Closed walks for free fermions on an infinite decorated chain of three sites per cell

Each site has one fermion mode, and the number of particles is free. H is the sum of h over all shifts of the site numbers by multiples of 3. Enclose the ground-state energy per cell, e₀, for
  (a) h = (−2c₁†c₂ − c₂†c₃ − c₂†c₆ − 2c₃†c₄ + h.c.)
  (b) h = (−2c₁†c₂ − 2c₂†c₃ − c₂†c₆ − 3c₃†c₄ + h.c.) + c₁†c₁ − c₂†c₂ + c₃†c₃
  (c) h = (−3c₁†c₂ − 3c₂†c₃ − c₂†c₆ − 3c₃†c₄ + h.c.)
  (d) h = (−c₁†c₂ − c₂†c₃ − c₂†c₆ − c₃†c₄ + h.c.) + c₁†c₁ + c₂†c₂ + c₃†c₃

Bounds, including intermediate ones, are rounded outwards (lower ones down, upper ones up). Percentages come from the rounded numbers as printed.

(a) Let T be the one-particle matrix, with traces per cell. Filling its negative levels gives e₀ = (tr T − S)/2, with S = tr |T|. S is bounded through the traces of powers of T, which are sums over closed walks. Here tr T = 0. Applied to each site's unit vector, T, T² and T³ give the nonzero amplitudes (with × marking repeats)
  site 1: {−2 ×2}, {2 ×4, 8}, {−20 ×2, −4 ×4, −2 ×4}
  site 2 (and 3, in another order): {−2, −1 ×2}, {1 ×2, 2 ×2, 4, 6}, {−20, −11 ×2, −4 ×4, −2 ×2, −1 ×2}
Their squared norms add up to tr T² = 8 + 2·6 = 20, tr T⁴ = 80 + 2·62 = 204 and tr T⁶ = 880 + 2·716 = 2312. By Hölder's inequality, √((tr T²)³/tr T⁴) ≤ S ≤ √(n tr T²) for n sites. That is √(20³/204) ≤ S ≤ √(3·20), or 6.2622 ≤ S ≤ 7.7460.

By the rows' sums of absolute values, every level has a size x between 0 and 4. Sum over the levels a polynomial that is nonnegative there, and whose only odd power is x:
  (x − 2)²(4 − x)(x + 8) = −x⁴ + 44x² − 144x + 128, so S ≤ (−204 + 44·20 + 128·3)/144 = 265/36 ≤ 7.3612
  (x² − 5x + 5)²(x² + 10x + 30) = x⁶ − 35x⁴ + 575x² − 1250x + 750, so S ≤ (2312 − 35·204 + 575·20 + 750·3)/1250 = 7.1376
  x(x − 3)²(4 − x)(5x² + 50x + 147) = −5x⁶ + 188x⁴ − 3051x² + 5292x, so S ≥ (5·2312 − 188·204 + 3051·20)/5292 = 8557/1323 ≥ 6.4678
Finally, e₀ = −S/2.

Hence −3.5688 ≤ e₀ ≤ −3.2339, a gap of 10% of the upper bound's depth below the spectrum's mean (at 0). A grid of wavevectors gives −3.425 (uncertified).

(b) Here tr T = 1. Applied to each site's unit vector, T, T² and T³ give the nonzero amplitudes
  site 1: {−3, −2, 1}, {−6, 2, 3, 4, 6, 14}, {−63, −38, −12 ×2, −6 ×3, −4, −2, 2 ×2, 3, 32}
  site 2: {−2 ×2, −1 ×2}, {2 ×2, 3, 6 ×2, 10}, {−40, −38, −23, −14 ×2, −10, −6 ×2, −4, −2, 2 ×2, 3}
  site 3: {−3, −2, −1, 1}, {−6, 2 ×3, 4, 6, 15}, {−63, −40, −23, −10 ×2, −6 ×3, −2 ×2, 2 ×2, 33}
So tr T² = 14 + 10 + 15 = 39, tr T⁴ = 297 + 189 + 325 = 811 and tr T⁶ = 6870 + 4174 + 7511 = 18555. By Hölder's inequality, √(39³/811) ≤ S ≤ √(3·39), or 8.5523 ≤ S ≤ 10.8167.

Now x ≤ 7:
  (x − 3)²(7 − x)(x + 13) = −x⁴ + 118x² − 600x + 819, so S ≤ (−811 + 118·39 + 819·3)/600 = 781/75 ≤ 10.4134
  (x² − 7x + 10)²(x² + 14x + 59) = x⁶ − 68x⁴ + 2211x² − 6860x + 5900, so S ≤ (18555 − 68·811 + 2211·39 + 5900·3)/6860 ≤ 9.8158
Finally, e₀ = (1 − S)/2.

Hence −4.4079 ≤ e₀ ≤ −3.7761, a gap of 15% of the upper bound's depth below the spectrum's mean (at 1/2). A grid of wavevectors gives −4.288.

(c) Here tr T = 0. Applied to each site's unit vector, T, T² and T³ give the nonzero amplitudes
  site 1: {−3 ×2}, {3 ×2, 9 ×2, 18}, {−84 ×2, −27 ×2, −9 ×6}
  site 2 (and 3): {−3 ×2, −1}, {3 ×3, 9 ×2, 19}, {−87, −84, −37, −27 ×2, −9 ×5, −3}
So tr T² = 18 + 2·19 = 56, tr T⁴ = 504 + 2·550 = 1604 and tr T⁶ = 16056 + 2·17866 = 51788. By Hölder's inequality, √(56³/1604) ≤ S ≤ √(3·56), or 10.4635 ≤ S ≤ 12.9615.

Now x ≤ 7:
  (2x − 7)²(7 − x)(x + 14) = −4x⁴ + 539x² − 3087x + 4802, so S ≤ (−4·1604 + 539·56 + 4802·3)/3087 ≤ 12.3661
  (x² − 8x + 13)²(x² + 16x + 77) = x⁶ − 89x⁴ + 3771x² − 13312x + 13013, so S ≤ (51788 − 89·1604 + 3771·56 + 13013·3)/13312 ≤ 11.9627
Finally, e₀ = −S/2.

Hence −5.9814 ≤ e₀ ≤ −5.2317, a gap of 14% of the upper bound's depth below the spectrum's mean (at 0). A grid of wavevectors gives −5.821.

(d) Here tr T = 3. Applied to each site's unit vector, T, T² and T³ give the nonzero amplitudes
  site 1: {−1 ×2, 1}, {−2 ×2, 1 ×4, 3}, {−7 ×2, −1 ×6, 2 ×2, 3 ×2, 7}
  site 2 (and 3): {−1 ×3, 1}, {−2 ×3, 1 ×5, 4}, {−8 ×2, −7, −1 ×4, 2 ×4, 3, 10}
So tr T² = 3 + 2·4 = 11, tr T⁴ = 21 + 2·33 = 87 and tr T⁶ = 179 + 2·306 = 791. By Hölder's inequality, √(11³/87) ≤ S ≤ √(3·11), or 3.9113 ≤ S ≤ 5.7446.

Now x ≤ 4:
  (2x − 3)²(4 − x)(x + 7) = −4x⁴ + 139x² − 363x + 252, so S ≤ (−4·87 + 139·11 + 252·3)/363 = 1937/363 ≤ 5.3361
  (x² − 4x + 3)²(x² + 8x + 19) = x⁶ − 23x⁴ + 235x² − 384x + 171, so S ≤ (791 − 23·87 + 235·11 + 171·3)/384 = 59/12 ≤ 4.9167
  x(2x − 5)²(4 − x)(36x² + 324x + 845) = −144x⁶ + 4504x⁴ − 56325x² + 84500x, so S ≥ (144·791 − 4504·87 + 56325·11)/84500 ≥ 4.0429
Finally, e₀ = (3 − S)/2.

Hence −0.9584 ≤ e₀ ≤ −0.5214, a gap of 22% of the upper bound's depth below the spectrum's mean (at 3/2). A grid of wavevectors gives −0.831.